Lowest level of a quantum-well structure with 500 meV barriers

In this cross-section the outer rectangles reach to infinity. The inner columns are 5, 4 and 8 nm wide, and the inner rows, from the top, 3, 4 and 3 nm high.

  1    2    3    4    5
  6    7   [8]  [9]  10
[11] [12] [13] [14]  15
 16  [17] [18]  19   20
 21   22   23   24   25

Brackets mark the well material, with V = 0 and effective mass m = 0.04. Elsewhere V = 500 meV and m = 0.08. Bound the lowest level E of −∇·c∇ + V in the plane, where c = (38.1/m) meV·nm², and its binding energy below the continuum of the quantum wells. Where is the coarse lower bound's slack?

Bounds, including those on the binding energy, are rounded outwards (lower ones down, upper ones up). Gaps and binding energies come from the printed bounds.

In meV and nm, c = 952.5 in the well and 476.3 outside. Motion along any one column or row costs at least that line's one-dimensional lowest level ε.

line | well widths | ε ≥
column 1, 6, 11, 16, 21 | 4 nm | 156
column 2, 7, 12, 17, 22 | 7 nm | 80.3
column 3, 8, 13, 18, 23 | 10 nm | 49
column 4, 9, 14, 19, 24 | 7 nm | 80.3
column 5, 10, 15, 20, 25 | no well | 500
row 1, 2, 3, 4, 5 | no well | 500
row 6, 7, 8, 9, 10 | 12 nm | 37.3
row 11, 12, 13, 14, 15 | unbounded | 0
row 16, 17, 18, 19, 20 | 9 nm | 57
row 21, 22, 23, 24, 25 | no well | 500

The outermost lines put the continuum's edge between 156.082 and 156.083. With ε as the potential along the other axis, and the smaller c throughout, the adiabatic bound is E ≥ 78.1 by columns and 49.2 by rows. Hard walls around a 12×7 nm rectangle give E ≤ 952.5×193π²/7056 ≤ 257.2, too high to show binding.

Hersch's method gives each shared border its own number p, and adds p∫ψ² over that border to the energy on one side and −p∫ψ² on the other, which changes nothing in total. Each rectangle then separates into intervals with these Robin coefficients at their ends (c∂ψ/∂n + pψ = 0), and E is at least the lowest rectangle's level. The table gives each interval's two coefficients and its ground state, with rounded constants and coordinates measured within the rectangle, and adds up the exact levels, each rounded down.

rectangle | x ends: ground state | y ends: ground state | level ≥
1 | (open, −25): exp(0.0525x) | (−440, open): exp(−0.924y) | 500 − 1.4 − 406.6 = 92.0
2 | (25, −345): cosh(0.725x + 0.073) | (−275, open): exp(−0.577y) | 500 − 250.6 − 158.8 = 90.6
3 | (345, 10): sin(0.309x + 0.40) | (−465, open): exp(−0.976y) | 500 + 45.4 − 454.1 = 91.3
4 | (−10, 305): sin(0.150(8−x) + 0.23) | (−445, open): exp(−0.934y) | 500 + 10.7 − 415.9 = 94.8
5 | (−305, open): exp(−0.640x) | (−320, open): exp(−0.672y) | 500 − 195.4 − 215.1 = 89.5
6 | (open, −25): exp(0.0525x) | (−440, 440): exp(−0.924y) | 500 − 1.4 − 406.6 = 92.0
7 | (25, −250): cosh(0.529x + 0.10) | (−360, 275): cosh(0.758(3−y) + 1.0) | 500 − 133.5 − 273.7 = 92.8
8 | (250, 15): cos(0.230x − 0.85) | (−120, 465): sin(0.208(3−y) + 0.40) | 50.3 + 41.1 = 91.4
9 | (−15, 470): sin(0.147(8−x) + 0.29) | (−60, 445): sin(0.272(3−y) + 0.53) | 20.5 + 70.4 = 90.9
10 | (−470, open): exp(−0.987x) | (−15, 320): sin(0.337(3−y) + 0.47) | 500 − 463.9 + 54.2 = 90.3
11 | (open, −220): exp(0.231x) | (290, 440): cos(0.386y − 0.67) | −50.9 + 141.7 = 90.8
12 | (220, −85): sin(0.0790x + 0.33) | (85, 360): cos(0.298y − 0.29) | 5.9 + 84.7 = 90.6
13 | (85, 60): cos(0.190x − 0.44) | (120, 120): cos(0.241y − 0.48) | 34.3 + 55.2 = 89.5
14 | (−60, 465): sin(0.101(8−x) + 0.20) | (385, 60): cos(0.290y − 0.95) | 9.7 + 80.3 = 90.0
15 | (−465, open): exp(−0.976x) | (430, 15): sin(0.329y + 0.35) | 500 − 454.1 + 51.5 = 97.4
16 | (open, −330): exp(0.693x) | (275, −290): cosh(0.610y + 1.8) | 500 − 228.7 − 177.1 = 94.2
17 | (330, −30): sin(0.183x + 0.49) | (450, −85): sin(0.247y + 0.48) | 31.8 + 58.3 = 90.1
18 | (30, 215): cos(0.229x − 0.14) | (465, −120): sin(0.208y + 0.40) | 49.8 + 41.1 = 90.9
19 | (−215, 100): cosh(0.452(8−x) + 0.50) | (275, −385): cosh(0.810y + 0.89) | 500 − 97.2 − 312.9 = 89.9
20 | (−100, open): exp(−0.210x) | (440, −430): sinh(0.903y + 2.2) | 500 − 21.0 − 388.2 = 90.8
21 | (open, −345): exp(0.724x) | (open, −275): exp(0.577y) | 500 − 250.0 − 158.8 = 91.2
22 | (345, −15): sin(0.226x + 0.30) | (open, −450): exp(0.945y) | 500 + 24.3 − 425.2 = 99.1
23 | (15, 345): sin(0.315(4−x) + 0.41) | (open, −465): exp(0.976y) | 500 + 47.2 − 454.1 = 93.1
24 | (−345, 15): cosh(0.724(8−x) + 0.044) | (open, −275): exp(0.577y) | 500 − 250.0 − 158.8 = 91.2
25 | (−15, open): exp(−0.0315x) | (open, −440): exp(0.924y) | 500 − 0.5 − 406.6 = 92.9

Hence E ≥ 89.5, set by rectangles 5 and 13. Subdividing tightens this. Each row below uses the optimal p on its grid for the lower bound, and Rayleigh–Ritz with piecewise biquadratic functions for the upper one. Those end in exponential tails.

parts per inner side | per open side | numbers p | lower | upper | gap/binding | time
1 | 1 | 40 | 90.57 | 95.56 | 8.0% | 6 ms
2 | 2 | 180 | 92.42 | 93.99 | 2.5% | 20 ms
4 | 4 | 760 | 93.20 | 93.64 | 0.70% | 80 ms
8 | 8 | 3120 | 93.46 | 93.58 | 0.19% | 0.3 s
16 | 17 | 13284 | 93.536 | 93.565 | 0.046% | 1.9 s

It binds by 62.517 to 62.547 meV (the table divides by the first), where the adiabatic bound allows 78.0 and the certificate 66.6.

With undivided rectangles, the best p makes all 25 levels equal, and their Lagrange multipliers act as probabilities. On the best trial state the 25 inequalities have a total slack of 93.565 − 90.57 ≈ 3.0. The shares, uncertified, are:

rectangle | multiplier | trial probability | slack
13 | 22.0% | 22.3% | 14.2%
14 | 20.0% | 20.7% | 7.8%
12 | 14.0% | 13.8% | 6.2%
9 | 11.9% | 12.1% | 0.5%
8 | 8.3% | 8.3% | 5.4%
18 | 8.2% | 7.7% | 6.8%
17 | 7.6% | 7.0% | 0.9%
11 | 2.4% | 2.1% | 1.9%
19 | 1.3% | 1.6% | 26.4%
7 | 1.1% | 1.3% | 19.6%
4 | 0.8% | 0.8% | <0.1%
3 | 0.5% | 0.5% | 0.4%
22 | 0.5% | 0.5% | 0.2%
16 | 0.4% | 0.4% | 6.7%
6 | 0.2% | 0.1% | 0.7%
20 | <0.1% | <0.1% | 0.5%
the other nine together | 0.8% | 0.8% | 1.8%